A few dressed operators in place of all of T1 and T2: 8 electrons in 6 orbitals of the anion C=N[NH-] with its N2–N3–H6 angle at 180°

The anion CH₃N₂⁻ (SMILES C=N[NH-], with its heavy atoms numbered from the left), with its N2–N3–H6 angle set to 180°. It lies in the xy plane. Bond lengths in Å: C–N2, N2–N3 1.29; N3–H6 1.06. We keep 8 electrons in 6 atom-centred combinations of RHF/6-31G* orbitals, and freeze the other 16. They are 1 = sp(N3→H6), 2 = s(H6), 3 = p(N3), 4 = pz(C), 5 = pz(N2), 6 = pz(N3).

H = Σ h_pq E_pq + ½ Σ (pq|rs)(E_pq E_rs − δ_qr E_ps), where E_pq = a_p†a_q + b_p†b_q, and a and b annihilate up and down electrons. Our bounds are for this finite model, defined by these rounded integrals, with h_pq = h_qp, (pq|rs) = (qp|rs) = (rs|pq) and all others zero. All energies are in millihartree.
h11 = −3847, h22 = −2467, h33 = −3277, h44 = −1788, h55 = −2477, h66 = −3319, h12 = −399, h13 = −14, h23 = −10, h45 = −126, h46 = −37, h56 = −104
(11|11) = 937, (11|22) = 513, (11|33) = 665, (11|44) = 200, (11|55) = 312, (11|66) = 679, (22|22) = 751, (22|33) = 391, (22|44) = 157, (22|55) = 218, (22|66) = 392, (33|33) = 631, (33|44) = 219, (33|55) = 342, (33|66) = 580, (44|44) = 571, (44|55) = 348, (44|66) = 218, (55|55) = 748, (55|66) = 357, (66|66) = 660
(12|12) = 12, (13|13) = 95, (15|15) = 2, (16|16) = 96, (23|23) = 8, (26|26) = 7, (34|34) = 1, (35|35) = 1, (36|36) = 32, (45|45) = 6, (46|46) = 1, (56|56) = 6
(11|12) = −7, (11|23) = 2, (11|45) = −5, (11|46) = 13, (11|56) = −18, (22|12) = 5, (22|13) = 4, (22|23) = 3, (22|45) = −2, (22|46) = 3, (22|56) = −6, (33|12) = −5, (33|13) = 9, (33|23) = 3, (33|45) = −5, (33|46) = 10, (33|56) = −5, (44|13) = −9, (44|23) = −5, (44|45) = −5, (44|46) = 8, (44|56) = −6, (55|12) = −4, (55|13) = −1, (55|23) = 1, (55|45) = −13, (55|46) = 5, (55|56) = −15, (66|12) = −7, (66|13) = 3, (66|23) = 2, (66|45) = −6, (66|46) = 11, (66|56) = −6
(12|46) = −1, (12|56) = 1, (13|23) = 12, (13|45) = −1, (13|46) = −1, (14|16) = 2, (15|16) = −10, (15|26) = −1, (16|24) = −1, (16|25) = 1, (16|26) = 11, (16|34) = −1, (16|35) = −1, (16|36) = 3, (23|45) = −1, (26|36) = 1, (34|36) = 1, (45|46) = −1, (46|56) = −1

Can we bound the energy E of the lowest singlet to within 0.2 with a few well-chosen sums of cubic operators? The variational 2-RDM (two-electron reduced density matrix) lower bound, or bootstrap, is a semidefinite program. Its unknowns are the one- and two-body moments (expectation values), and it minimizes ⟨H⟩ under conditions that the true state meets. The moments that it finds, the minimizer, need not be those of any state. They can be taken real, and averaged over spin rotations and the changes of orbitals' signs that leave H unchanged. We start with the sum rules ⟨N⟩ = 8, ⟨E_pq N⟩ = 8⟨E_pq⟩ and ⟨S²⟩ = 0, and with ⟨O†O⟩ ≥ 0 for every O that removes two electrons (the P condition), adds two (Q) or moves one (G). The three-index conditions T1 and T2 are large, so we impose them only on a few chosen operators, such as eigenvectors of their matrices at the current minimizer. Each can give a separate inequality, or a row of a small matrix, which covers their combinations too. At each step we try further conditions, shortlist them by their results, and from that list keep the cheapest that meets the target, or else the cheapest that gains at least half as much as the best.

For orbital 1, say, α1 = a1†a1, β1 = b1†b1, α1′ = 1 − α1, n1 = E11, m1 = 2 − n1, q1 = n1 − 1, S1 is its spin, and z1 and s1 project on zero and single occupation. A configuration lists the number of electrons in each orbital. The upper bound comes from a trial state, here the lowest singlet eigenvector, at −13274.908. Its main configurations, with their weights rounded down, are 112112 20.7%, 112211 12.1%, 202112 11.6%, 112202 9.5%, 202211 9.2%, 112121 8.9%. Numbers are computed in floating point unless they are called proved. Proved bounds are rounded outwards. Unproved energies and gains can be off by 1 in their last digit, as we round them so that they add up. Working uses the printed numbers, an expectation value given without working uses the unrounded moments, and a 0 may be a small number rounded.

Step 1. P, Q and G give −13276.859, which leaves a gap of 1.951. We show a few of the moments, rounded, in units of 10⁻⁴. We mostly pick ones that differ a lot from the trial state's, or that a test below depends on.
moment | meaning | trial state | minimizer
S1·S2 | spin correlation of sp(N3→H6) and s(H6) | −4072 | −4098
S1·S4 | spin correlation of sp(N3→H6) and pz(C) | −80 | −105
S1·S6 | spin correlation of sp(N3→H6) and pz(N3) | 123 | 158
S2·S4 | spin correlation of s(H6) and pz(C) | 75 | 96
E13² | a pair from p(N3) to sp(N3→H6) | −130 | −161
E61² | a pair from sp(N3→H6) to pz(N3) | −82 | −124
E54q1 | an electron from pz(C) to pz(N2), times excess electrons in sp(N3→H6) | 1662 | 1636
Against the trial state, the minimizer changes the terms of H that move no electrons by −3.83. Among the others, it saves most on moving a pair from sp(N3→H6) to pz(N3) (−0.40), then a pair from p(N3) to sp(N3→H6) (−0.30).

Erdahl's T1 condition is ⟨O†O + OO†⟩ ≥ 0 for any sum O of products of three annihilators. The three-body terms cancel. T2 is like T1, but for products of a creator followed by two annihilators.
We count one eigenvector for each spin multiplet, and mark the quartets with a star. T1's lowest eigenvalues are −26, −17, −15, −14, −6.5, −6.2, −2.3, −1.0. T2's lowest eigenvalues are −36, −36, −32, −31, −30, −26, −26, −25, −23*, −22.

To find the numbered tests, we scan thousands of simple three-index inequalities at the minimizer, and pick a few that it breaks, favouring short ones with a large estimated gain.

(1) This tests the amplitude for moving an electron from pz(C) to pz(N2) with the T2 operators u = b5†a1a2 and v = b4†a1a2, writing (u,v) for ⟨u†v + vu†⟩.
(u,u) = ⟨α1α2β5′ + α1′α2′β5⟩ = ⟨¼ + ¼ q1q2 − ¼ q1q5 − ¼ q2q5 + ⅓ S1·S2 + ⅓ S1·S5 + ⅓ S2·S5⟩ = 2500 + ¼(−4506) − ¼(205) − ¼(−182) + ⅓(−4098) + ⅓(−59) + ⅓(45) ≈ −2.9, which is already impossible
(v,v) = ⟨α1α2β4′ + α1′α2′β4⟩ = ⟨¼ + ¼ q1q2 − ¼ q1q4 − ¼ q2q4 + ⅓ S1·S2 + ⅓ S1·S4 + ⅓ S2·S4⟩ = 2500 + ¼(−4506) − ¼(1152) − ¼(−1149) + ⅓(−4098) + ⅓(−105) + ⅓(96) = 3.75
(u,v) = ⟨b5†b4 − b5†b4α1 − b5†b4α2⟩ = ⟨−⅙ E54 − ⅓ E54q1 − ⅓ E54q2 − ⅙ E14E51 − ⅙ E24E52⟩ = −⅙(7256) − ⅓(1636) − ⅓(−1663) − ⅙(−4624) − ⅙(−2643) ≈ 10.8
For O = 2u − v, (O,O) = 4(−2.9) + 3.75 − 4(10.8) ≈ −51, which is impossible. The trial state gives 27.1.

T2′ extends T2 by letting each of its two squares add its own single annihilators, on any of the same orbitals, to O. Braces limit O to some orbitals. Eigenvectors halfway to the trial state are taken at the mean of its moments and the minimizer's.
A condition's cost is its number of Lagrange multipliers: one for an equation or inequality, and r(r + 1)/2 for each spin block with r rows, which makes 2034 for P, Q and G. Its gain is the rise in the bound when we add it and solve again.
To search for good orbitals for a type of condition, we estimate the gains of many choices, solve with up to three of the most promising, and list the best. Other candidates may just take the orbitals of a numbered test. In all we solve with 11 conditions, and list 10.
condition | cost | gain
(1) with any coefficients | 3 | 0.147
8 lowest T1 eigenvectors as separate inequalities | 8 | 0.604
8 lowest T2 eigenvectors as separate inequalities | 8 | 0.802
6 lowest T1 eigenvectors halfway to the trial state as one matrix | 21 | 0.701
8 lowest T2 eigenvectors halfway to the trial state as one matrix | 29 | 1.048
8 lowest T1 eigenvectors as one matrix | 36 | 0.644
8 lowest T2 eigenvectors as one matrix | 36 | 0.938
T1 on {4,5,6} | 37 | 0.414
16 lowest T2 eigenvectors as one matrix | 97 | 1.033
T2′ on the commutators [H, a_p] | 171 | 0.000
We keep the 8 lowest T2 eigenvectors as separate inequalities, and the gap falls to 1.149.

Step 2.
moment | meaning | trial state | minimizer
s2 | s(H6) singly occupied | 5444 | 5471
S1·S6 | spin correlation of sp(N3→H6) and pz(N3) | 123 | 173
S2·S6 | spin correlation of s(H6) and pz(N3) | −133 | −187
E65 | an electron from pz(N2) to pz(N3) | 6165 | 6173
E21m1 | an electron from sp(N3→H6) to s(H6), times holes in sp(N3→H6) | 3368 | 3359

T1's lowest eigenvalues are −11, −10, −9.3, −5.7, −3.6, −3.4. T2's lowest eigenvalues are −21, −19, −17, −17, −15, −15, −13, −13*, −13*, −12. The lowest eigenvector of T2 begins 0.34 a6†b6a1 − 0.30 a1†b1a1 + 0.24 a6†b4a1 − 0.24 a6†a6b1 + 0.23 b6†b5b1. These terms carry 37% of its weight, and on their own give ⟨O†O + OO†⟩ = 810, so the small terms are what makes it negative.

(2) This tests the amplitude for moving two electrons from p(N3) to sp(N3→H6) and s(H6) with the T1 operators u = a1a2b2, v = a1b1a2 and w = a2a3b3.
(u,u) = ⟨α1α2β2 + α1′α2′β2′⟩ = ⟨½ − ½ s2 + ½ q1q2⟩ = 3
(v,v) = ⟨α1β1α2 + α1′β1′α2′⟩ = ⟨½ − ½ s1 + ½ q1q2⟩ = 8
(w,w) = ⟨α2α3β3 + α2′α3′β3′⟩ = ⟨½ + ½ q2 − ½ m3 + z3 − ½ q2m3⟩ = 3783
(u,v) = ⟨b2†b1 − b2†b1α1 − b2†b1α2⟩ = ⟨−½ E21n2 + ½ E21m1⟩ = −4
(u,w) = ⟨−a1†b2†b3a3⟩ = ⟨−½ E13E23⟩ = −127
(v,w) = ⟨a1†b1†b3a3⟩ = ⟨½ E13²⟩ = −78
For O = 20u + 11v + w, (O,O) = 400(3) + 121(8) + 3783 + 440(−4) + 40(−127) + 22(−78) = −2605, which is impossible. The trial state gives 1444.

Three sets in braces give the orbitals for each of O's three factors.
We solve with 11 conditions, and list 10.
condition | cost | gain
lowest T1 eigenvector | 1 | 0.100
6 lowest T1 eigenvectors as separate inequalities | 6 | 0.197
(2) with any coefficients | 6 | 0.088
8 lowest T2 eigenvectors as separate inequalities | 8 | 0.243
6 lowest T1 eigenvectors as one matrix | 21 | 0.240
6 lowest T1 eigenvectors halfway to the trial state as one matrix | 21 | 0.298
8 lowest T2 eigenvectors halfway to the trial state as one matrix | 24 | 0.316
8 lowest T2 eigenvectors as one matrix | 29 | 0.256
T1 on {5}{2,4,6}{2,4,5,6} | 84 | 0.068
8 lowest T2 eigenvectors in one matrix with those kept | 121 | 0.384
We keep the 6 lowest T1 eigenvectors as separate inequalities, and the gap falls to 0.952.

Step 3. The unit is now 10⁻⁵.
moment | meaning | trial state | minimizer
z3 | p(N3) empty | 43 | 69
S1·S3 | spin correlation of sp(N3→H6) and p(N3) | 0 | 7
S1·S5 | spin correlation of sp(N3→H6) and pz(N2) | −530 | −854
S2·S5 | spin correlation of s(H6) and pz(N2) | 472 | 813
E65 | an electron from pz(N2) to pz(N3) | 61649 | 61740

T1's lowest eigenvalues are −78, −75, −61, −43, −26, −15, −2.8. T2's lowest eigenvalues are −160, −147, −138, −122, −120, −117, −103, −94, −92, −91*. The lowest eigenvector of T2 begins 0.36 a6†b6a1 − 0.28 a1†b1a1 + 0.26 a6†b5a1 + 0.23 a6†b4a1 + 0.21 b6†b5b1. These terms carry 37% of its weight, and on their own give ⟨O†O + OO†⟩ = 12202.

(3) This tests the spins and occupations of sp(N3→H6) and p(N3) with the T2′ operators u = a3E31 and v = m3a1.
(u,u) = ⟨m3 − z3 − 2 S1·S3⟩ = 142 − 69 − 2(7) = 59
(v,v) = ⟨m3 + 2 z3⟩ = 142 + 2(69) = 280
(u,v) = ⟨½ m3 + z3⟩ = ½(142) + 69 = 140
For O = 2u − v, (O,O) = 4(59) + 280 − 4(140) = −44, which is impossible. The trial state gives 4.9.

We solve with 12 conditions, and list 10.
condition | cost | gain
lowest T2 eigenvector | 1 | 0.078
(3) with any coefficients | 3 | 0.003
7 lowest T1 eigenvectors as separate inequalities | 7 | 0.076
8 lowest T2 eigenvectors as separate inequalities | 8 | 0.157
7 lowest T1 eigenvectors as one matrix | 28 | 0.097
8 lowest T2 eigenvectors as one matrix | 36 | 0.193
T2 on {4,5,6}†{1,2}{1,2} | 84 | 0.056
7 lowest T1 eigenvectors in one matrix with those kept | 91 | 0.159
8 lowest T2 eigenvectors in one matrix with those kept | 136 | 0.274
T2′ on the commutators [H, a_p] | 171 | 0.000
We keep the 8 lowest T2 eigenvectors as separate inequalities, and the gap falls to 0.795.

Step 4.
moment | meaning | trial state | minimizer
z3 | p(N3) empty | 43 | 68
S1·S4 | spin correlation of sp(N3→H6) and pz(C) | −803 | −1118
S2·S4 | spin correlation of s(H6) and pz(C) | 751 | 1075
S3·S4 | spin correlation of p(N3) and pz(C) | 0 | −15
E13² | a pair from p(N3) to sp(N3→H6) | −1298 | −1559
Against the trial state, the minimizer changes the terms of H that move no electrons by −1.62. Among the others, it saves most on moving a pair from p(N3) to sp(N3→H6) (−0.25), then an electron from pz(N2) to pz(N3) (−0.22).

T1's lowest eigenvalues are −45, −37, −30, −27, −19, −12, −5.4. T2's lowest eigenvalues are −106, −105, −95, −86, −83, −77, −73, −73*, −66, −64.

(4) This tests the amplitude for moving an electron from pz(C) to pz(N2) with the T2 operators u = b3†a3a4 and v = b3†a3a5.
(u,u) = ⟨α3β3′α4 + α3′β3α4′⟩ = ⟨½ m3 − z3 + ⅔ S3·S4⟩ = ½(149) − 68 + ⅔(−15) = −3.5, which is already impossible
(v,v) = ⟨α3β3′α5 + α3′β3α5′⟩ = ⟨½ m3 − z3 + ⅔ S3·S5⟩ = ½(149) − 68 + ⅔(−5) ≈ 3.2
(u,v) = ⟨−a5†a4α3′ + a5†a4β3′⟩ = ⟨⅙ E54m3 − ⅓ E53E34⟩ = ⅙(41) − ⅓(14) ≈ 2.2
For O = 2u − v, (O,O) = 4(−3.5) + 3.2 − 4(2.2) = −19.6, which is impossible. The trial state gives 4.3. Mixing in 19.6/23.9 ≈ 82% of the trial state would repair it, so alone it can close at most that much of the gap.

We solve with 11 conditions, and list 9.
condition | cost | gain
lowest T2 eigenvector | 1 | 0.069
(4) alone | 1 | 0.002
7 lowest T1 eigenvectors as separate inequalities | 7 | 0.100
8 lowest T2 eigenvectors as separate inequalities | 8 | 0.108
7 lowest T1 eigenvectors as one matrix | 28 | 0.129
8 lowest T2 eigenvectors as one matrix | 29 | 0.119
T2 on {4,6}†{1,2}{1,2} | 39 | 0.038
7 lowest T1 eigenvectors in one matrix with those kept | 91 | 0.201
8 lowest T2 eigenvectors in one matrix with those kept | 277 | 0.222
We keep the 7 lowest T1 eigenvectors as one matrix, and the gap falls to 0.666.

Step 5.
moment | meaning | trial state | minimizer
z3 | p(N3) empty | 43 | 63
S1·S4 | spin correlation of sp(N3→H6) and pz(C) | −803 | −1064
S2·S4 | spin correlation of s(H6) and pz(C) | 751 | 1035
S3·S4 | spin correlation of p(N3) and pz(C) | 0 | −29
E13² | a pair from p(N3) to sp(N3→H6) | −1298 | −1596

T1's lowest eigenvalues are −34, −32, −28, −22, −15, −11. T2's lowest eigenvalues are −98, −95, −90, −81, −75, −68, −67, −66, −63*, −61*. The lowest eigenvector of T2 begins 0.39 a6†b4a1 − 0.29 a5†b4a1 + 0.25 b6†b4b1 − 0.21 b5†b4b1 + 0.21 a5†b4a2. These terms carry 39% of its weight, and on their own give ⟨O†O + OO†⟩ = 8785.

(5) This tests a diagonal element of T2 on p(N3) and pz(C), with u = b3†a3a4.
(u,u) = ⟨α3β3′α4 + α3′β3α4′⟩ = ⟨½ m3 − z3 + ⅔ S3·S4⟩ = ½(143) − 63 + ⅔(−29) ≈ −10.8, which is impossible. The trial state gives 0.8.

We solve with 12 conditions, and list 10.
condition | cost | gain
(5) alone | 1 | 0.009
6 lowest T1 eigenvectors as separate inequalities | 6 | 0.018
8 lowest T2 eigenvectors as separate inequalities | 8 | 0.097
5 lowest T1 eigenvectors halfway to the trial state as one matrix | 15 | 0.059
16 lowest T2 eigenvectors as separate inequalities | 16 | 0.100
6 lowest T1 eigenvectors as one matrix | 21 | 0.041
8 lowest T2 eigenvectors as one matrix | 36 | 0.111
T2 on {1,2}†{6}{1,2} | 46 | 0.018
6 lowest T1 eigenvectors in one matrix with those kept | 190 | 0.119
8 lowest T2 eigenvectors in one matrix with those kept | 300 | 0.219
We keep the 8 lowest T2 eigenvectors as one matrix, and the gap falls to 0.555.

Step 6. The unit is now 10⁻⁴.
moment | meaning | trial state | minimizer
S1·S5 | spin correlation of sp(N3→H6) and pz(N2) | −53 | −47
S2·S4 | spin correlation of s(H6) and pz(C) | 75 | 81
S2·S5 | spin correlation of s(H6) and pz(N2) | 47 | 41
E13² | a pair from p(N3) to sp(N3→H6) | −130 | −136
E61E62 | electrons from sp(N3→H6) to pz(N3) and from s(H6) to pz(N3) | 100 | 87

T1's lowest eigenvalues are −2.6, −2.4, −1.7, −1.4, −1.0, −0.2. T2's lowest eigenvalues are −5.9, −5.3, −5.1, −5.0*, −4.6, −4.2, −4.2*, −4.2, −4.0*, −3.7. The lowest eigenvector of T2 begins 0.27 a6†b4a1 − 0.26 a4†b6a2 + 0.24 a5†b6a2 + 0.23 a4†b5a2 + 0.23 a5†b4a2. These terms carry 30% of its weight, and on their own give ⟨O†O + OO†⟩ = 244.

condition | cost | gain
6 lowest T1 eigenvectors as separate inequalities | 6 | 0.031
3 lowest T1 eigenvectors halfway to the trial state as one matrix | 6 | 0.053
8 lowest T2 eigenvectors as separate inequalities | 8 | 0.098
6 lowest T1 eigenvectors as one matrix | 21 | 0.039
8 lowest T2 eigenvectors as one matrix | 24 | 0.104
16 lowest T2 eigenvectors as one matrix | 97 | 0.149
6 lowest T1 eigenvectors in one matrix with those kept | 190 | 0.096
8 lowest T2 eigenvectors in one matrix with those kept | 468 | 0.207
We keep the 8 lowest T2 eigenvectors as one matrix, and the gap falls to 0.451.

We stop here, at our limit of six steps.

These six additions cost 110, and fall short of the target. Leaving out each addition in turn would lose 0.001, 0.006, 0.155, 0.194, 0.192 and 0.104. For comparison, P, Q and G would leave 0.911 with all of T1 at a cost of 2695, or 0.026 with all of T2′ at a cost of 30201.

For the conditions that we kept, the Lagrange multipliers write H as a constant plus terms with nonnegative expectation values (a sum-of-squares certificate, too long to print). Rounding them and the trial state, checking in exact arithmetic and rounding the result outwards proves −13275.360 ≤ E ≤ −13274.908.
Evaluating the certificate in the trial state shows where the remaining gap is, rounded so as to add up: 0.010 in P, 0.068 in Q, 0.123 in G, 0.011 in step 1's addition, 0.012 in step 2's addition, 0.056 in step 3's addition, 0.058 in step 4's addition, 0.065 in step 5's addition and 0.048 in step 6's addition.